Relaxation rate of a birth–death process with cooperatively repressed production

A count n = 0, 1, 2, … rises by one at rate b(n) = 100/(n² + 9) (cooperatively repressed production) and falls by one at rate d(n) = n + 20n/(n² + 36) (decay + substrate-inhibited removal). Bound the generator's gap Δ, with no cut-off on n.

Bounds are rounded outwards (lower ones down, upper ones up), and the constant B in Hardy's inequality is rounded up. Percentages come from the printed bounds.

For any observable f, the differences f(n+1) − f(n) decay under a tridiagonal matrix whose row n is −d(n), a(n) = b(n) + d(n+1), −b(n+1). Constants drop out, so its lowest level is Δ. A positive trial vector with successive ratios v(n) gives Chen's Barta-type bound Δ ≥ inf κ(n), κ = a(n) − d(n)/v(n−1) − b(n+1)v(n).
With v = 1, κ = (n⁸ + 4n⁷ + 76n⁶ + 414n⁵ + 3789n⁴ + 21026n³ + 66394n² + 315216n + 317880)/[(n² + 9)(n² + 2n + 37)(n² + 2n + 10)(n² + 36)], and runs 2.65, 3.77, 3.47, 2.76, 2.16, 1.75, 1.48, 1.31, 1.20, 1.13, 1.08, 1.05, 1.03, 1.01, …. Its least value is further out, at n = 22, so Δ ≥ 0.984.
With v = 11/10, κ runs 550/333, 3.14, 3.19, 2.75, 2.37, 2.13, …. Its least value is at n = 0, so Δ ≥ 550/333.

From π(n+1)/π(n) = b(n)/d(n+1), the equilibrium π runs 0.0064, 0.0461, 0.1536, 0.2727, 0.2736, 0.1648, 0.0632, 0.0162, 0.0029, …, with median 4. Hardy's inequality gives Δ ≥ 1/(4B), where B is the largest product of a tail's probability and the resistance Σ1/(πb) between it and the median. From the unrounded π, the largest on each side are 0.479 × 0.660 for n ≤ 3 and 0.0828 × 2.98 for n ≥ 6. So Δ ≥ 1/(4 × 0.317) ≥ 0.788.

To force κ ≥ x, take p(n) = b(n+1)v(n) from the pivots p(n) = a(n) − x − b(n)d(n)/p(n−1). Long values of b, d and a are shown to five digits, but used unrounded:
n | b | d | a | p at x = 2.55, rounded down | at 2.57, up
0 | 100/9 | 0 | 4213/333 | 10.1 | 10.1
1 | 10 | 57/37 | 13 | 8.92 | 8.91
2 | 100/13 | 3 | 469/39 | 6.88 | 6.87
3 | 50/9 | 13/3 | 1298/117 | 5.04 | 5.02
4 | 4 | 72/13 | 649/61 | 3.69 | 3.66
5 | 50/17 | 405/61 | 541/51 | 2.76 | 2.71
6 | 20/9 | 23/3 | 1663/153 | 2.14 | 2.02
7 | 50/29 | 147/17 | 1642/145 | 1.8 | 1.38
8 | 100/73 | 9.6 | 11.908 | – | −0.191
As p(7) ≥ (5/4)b(8), continue with v = 5/4. Then κ(8 + j) − 2.55 is at least a ratio of polynomials with no negative coefficient, so Δ ≥ 2.55. The pivot −0.191 shows that a finite block has a level at or below 2.57, so Δ ≤ 2.57.

The same two tests, with x optimized:
pivots kept | tail v | Δ ≥ | Δ ≤ | width over the best upper bound | seconds
2 | 7/6 | 2.28 | 8.90 | 259% | 0.5
3 | 5/4 | 2.509 | 6.42 | 153% | 0.5
5 | 5/4 | 2.518 | 3.57 | 41% | 0.5
7 | 11/9 | 2.5582 | 2.69 | 5.1% | 0.5
9 | 6/5 | 2.55952 | 2.5652 | 0.22% | 0.5
10 | 7/6 | 2.55965 | 2.56036 | 0.028% | 0.5
12 | 8/7 | 2.55966 | 2.55967 | <0.001% | 0.5

So 2.55966 ≤ Δ ≤ 2.55967, a width of under 0.001% of the upper bound. Hardy reaches 31% of that bound, and v = 11/10 reaches 65%. The test function n has ⟨b⟩/Var n ≈ 4.98/1.87, about 1.04 times that bound (uncertified).